Kambe's coupling scheme for a Heisenberg magnet on a triangle with a tail

Site i has spin sᵢ and spin vector Sᵢ (ħ = 1). Find the lowest eigenvalue E₀, and the fields h at which the magnetization jumps when −hΣᵢ Sᵢᶻ is added, for
  (a) H = S₁·S₂ + 2S₁·S₄ + 2S₂·S₄ + 2S₃·S₄, with spin 2 on sites 1 and 2; 1 on site 3; 3/2 on site 4
  (b) H = S₁·S₂ + S₁·S₄ + S₂·S₄ + S₃·S₄, with all spins 3/2

(a) Let A = S₁ + S₂, B = A + S₃, S = B + S₄. Then
  H = S₁·S₂ + 2B·S₄ = (1/2)A² − B² + S² − 39/4.
These squares commute, a group of spin p has the square p(p + 1), and only the triangle rule ties their spins. For each spin of each group, keep the least sum of the terms within it, with the spins of its two parts that reach it:
  For A, spin 0 gives 0; 1 gives 1; 2 gives 3; 3 gives 6; 4 gives 10
  For B, spin 0 from (1, 1) gives 1; 1 from (0, 1) gives −2; 2 from (1, 1) gives 1 − 6 = −5; 3 from (2, 1) gives 3 − 12 = −9; 4 from (3, 1) gives 6 − 20 = −14; 5 from (4, 1) gives 10 − 30 = −20
  For S, spin 1/2 from (2, 3/2) gives −5 + 3/4 = −17/4; 3/2 from (3, 3/2) gives −9 + 15/4 = −21/4; 5/2 from (4, 3/2) gives −14 + 35/4 = −21/4; 7/2 from (5, 3/2) gives −20 + 63/4 = −17/4; 9/2 from (5, 3/2) gives −20 + 99/4 = 19/4; 11/2 from (5, 3/2) gives −20 + 143/4 = 63/4; 13/2 from (5, 3/2) gives −20 + 195/4 = 115/4

So E₀ = −21/4 − 39/4 = −15, at total spin 3/2 or 5/2. Minimizing each square separately would give −39, 160% too low. The slopes of the lower convex hull of the last line are the fields: the magnetization jumps to 7/2 at h = 1, to 9/2 at h = 9, to 11/2 at h = 11 and to 13/2 at h = 13.

(b) With the same groups,
  H = S₁·S₂ + B·S₄ = (1/2)A² − (1/2)B² + (1/2)S² − 45/8.
The least partial sums are
  For A, spin 0 gives 0; 1 gives 1; 2 gives 3; 3 gives 6
  For B, spin 1/2 from (1, 3/2) gives 1 − 3/8 = 5/8; 3/2 from (0, 3/2) gives −15/8; 5/2 from (1, 3/2) gives 1 − 35/8 = −27/8; 7/2 from (2, 3/2) gives 3 − 63/8 = −39/8; 9/2 from (3, 3/2) gives 6 − 99/8 = −51/8
  For S, spin 0 from (3/2, 3/2) gives −15/8; 1 from (5/2, 3/2) gives −27/8 + 1 = −19/8; 2 from (7/2, 3/2) gives −39/8 + 3 = −15/8; 3 from (9/2, 3/2) gives −51/8 + 6 = −3/8; 4 from (9/2, 3/2) gives −51/8 + 10 = 29/8; 5 from (9/2, 3/2) gives −51/8 + 15 = 69/8; 6 from (9/2, 3/2) gives −51/8 + 21 = 117/8

So E₀ = −19/8 − 45/8 = −8, at total spin 1. Minimizing each square separately would give −18, 125% too low. The magnetization jumps to 2 at h = 1/2, to 3 at h = 3/2, to 4 at h = 4, to 5 at h = 5 and to 6 at h = 6.